Barta bounds for the 4dπ level of CaH²⁰⁺ at R = 1.2

An electron in ℝ³ has H = −½Δ − 20/r_A − 1/r_B in atomic units, with A and B fixed 1.2 apart. With ξ = (r_A+r_B)/1.2 and η = (r_B−r_A)/1.2, 4dπ is ρe^(iφ)f(ξ)g(η), in cylindrical ρ and φ, where f has one node and g has one node. We enclose its energy E without any integral.

Bounds are rounded outwards (lower ones down, upper ones up). Gaps come from the printed bounds.

For E = −(25/18)p², 2r_Ar_B(H−E) acts on fg as the sum of
X = −(ξ²−1)∂² − 4ξ∂ + p²(ξ²−1) − 25.2ξ and Y = −(1−η²)∂² + 4η∂ + p²(1−η²) − 22.8η.
X's second eigenvalue α and Y's second β grow with p and cancel at 4dπ, so α + β ≥ 0 at some p proves E ≥ −(25/18)p². Barta's inequality, applied between the nodes, keeps them within the ranges of Xf/f and Yg/g for trial functions with the right numbers of nodes. These ratios have poles unless Xf and Yg vanish at the nodes.

From below, take p = 3.09, t = (ξ−1)/(ξ+1) in [0,1), and f = (ξ+1)^(2.078) e^(−3.09ξ)h(t). Then Xf/f has the term (6.18×4.078 − 25.2)ξ ≥ 0.00204, and the rest is −16.9980 − 6.3961t − [t(1−t)²h″ + (2 − 10.204t − 4.156t²)h′]/h. Put h = (t−0.1856)exp(∫v dt) with v = ℓ + (t−0.1856)(−0.02), where ℓ ≈ 0.1504 has the least degree that makes Xf vanish at 0.1856. That makes the rest
−6.5304 − 0.0456t + 0.0692t² − 0.0596t³ + 0.0070t⁴ − 0.0004t⁵,
which runs from −6.5304 at t = 0 to −6.5598 at 1. Adding the ξ term's 0.00204, α ≥ −6.558.
Put g = (η−0.749)exp(∫v dη) with v = ℓ + (η−0.749)(−0.206 + 0.084η), where ℓ ≈ 3.4123 has the least degree that makes Yg vanish at 0.749. Then Yg/g = 9.5481 − 22.8η − 9.5481η² − (1−η²)(12.4517 − 1.7502η + 0.6715η² − 0.0452η³ + 0.0071η⁴) + 4η(3.5666 − 0.2689η + 0.084η²) − (−9.5236 − 6.6566η + 0.412η² − 0.168η³), the last bracket coming from differentiating the factor (η−0.749). That is
6.6200 − 0.1267η + 0.7445η² − 1.2011η³ + 0.6644η⁴ − 0.0452η⁵ + 0.0071η⁶,
whose turning and end values are 9.4089 at η = −1, 6.6136 at 0.11 and 6.6630 at 1. So β ≥ 6.613, α + β ≥ 0.055, and E ≥ −(25/18)(3.09)² ≥ −13.262. Here and below, coefficients are shown rounded, but each step and value uses the exact ones.

From above, take p = 3.07, and f = (ξ+1)^(2.104) e^(−3.07ξ)h(t). Then Xf/f has the term (6.14×4.104 − 25.2)ξ ≤ −0.00144, and the rest is −17.1266 − 6.5308t − [t(1−t)²h″ + (2 − 10.072t − 4.208t²)h′]/h. Put h = (t−0.1878)exp(∫v dt) with v = ℓ + (t−0.1878)(−0.024), where ℓ ≈ 0.1612 has the least degree that makes Xf vanish at 0.1878. That makes the rest
−6.8083 + 0.0226t + 0.0519t² − 0.0729t³ + 0.0091t⁴ − 0.0006t⁵,
whose turning and end values are −6.8083 at t = 0, −6.7900 at 0.70 and −6.7982 at 1. Adding the ξ term's −0.00144, α ≤ −6.791.
Put g = (η−0.748)exp(∫v dη) with v = ℓ + (η−0.748)(−0.36 + 0.327η), where ℓ ≈ 3.3962 has the least degree that makes Yg vanish at 0.748. Then Yg/g = 9.4249 − 22.8η − 9.4249η² − (1−η²)(12.8309 − 3.7782η + 2.7627η² − 0.3954η³ + 0.1069η⁴) + 4η(3.6655 − 0.6046η + 0.327η²) − (−9.8007 − 6.1383η + 0.72η² − 0.654η³)
= 6.3946 + 1.7784η − 2.4951η² − 1.4208η³ + 2.6558η⁴ − 0.3954η⁵ + 0.1069η⁶,
whose turning and end values are 6.7001 at η = −1, 5.1023 at −0.64, 6.6889 at 0.34, 6.4784 at 0.82 and 6.6244 at 1. So β ≤ 6.701, α + β ≤ −0.09, and E ≤ −(25/18)(3.07)² ≤ −13.09.

At p = 3.09, α's floor −6.558 becomes −12.75 with the node 0.1856 at 0.1756, −8.01 with the node 0.1856 at 0.1956 and −6.544 without the coefficient −0.02. At p = 3.09, β's floor 6.613 becomes 1.27 with the node 0.749 at 0.699, −0.84 with the node 0.749 at 0.799, 6.30 without the coefficient −0.206 and 6.54 without the coefficient 0.084. A floor can rise here because the certificate's numbers were rounded. Without (ξ+1)^(2.078), Xf/f would fall like −12.84ξ and give no bound.

Tuning p, the nodes and the polynomials in the two exponents, of the listed degrees in t and η, gives these bounds on E. It starts from a fit to the finite-difference results below. The slack is how far the floors lie under α and β at the true p.
degrees | lower | upper | gap/(−E) | slack under α, β | time
1, 1 | −13.4 | −11.2 | 17% | 0.009, 0.3 | 0.1 s
1, 2 | −13.24 | −12.82 | 3.2% | 0.009, 0.05 | 90 ms
2, 3 | −13.217 | −13.152 | 0.49% | 0.0009, 0.01 | 0.1 s
2, 4 | −13.213 | −13.198 | 0.11% | 0.0009, 0.003 | 0.1 s
3, 5 | −13.2107 | −13.2072 | 0.026% | 3×10⁻⁶, 0.0008 | 0.1 s
4, 7 | −13.21034 | −13.21007 | 0.0020% | <10⁻⁶, 9×10⁻⁵ | 0.2 s
5, 9 | −13.210297 | −13.210271 | 0.00020% | <10⁻⁶, 1×10⁻⁵ | 0.2 s

Finite differences, uncertified, give E ≈ −13.2103 and α = −β ≈ −6.614, with f vanishing at t ≈ 0.186 and g vanishing at η ≈ 0.749.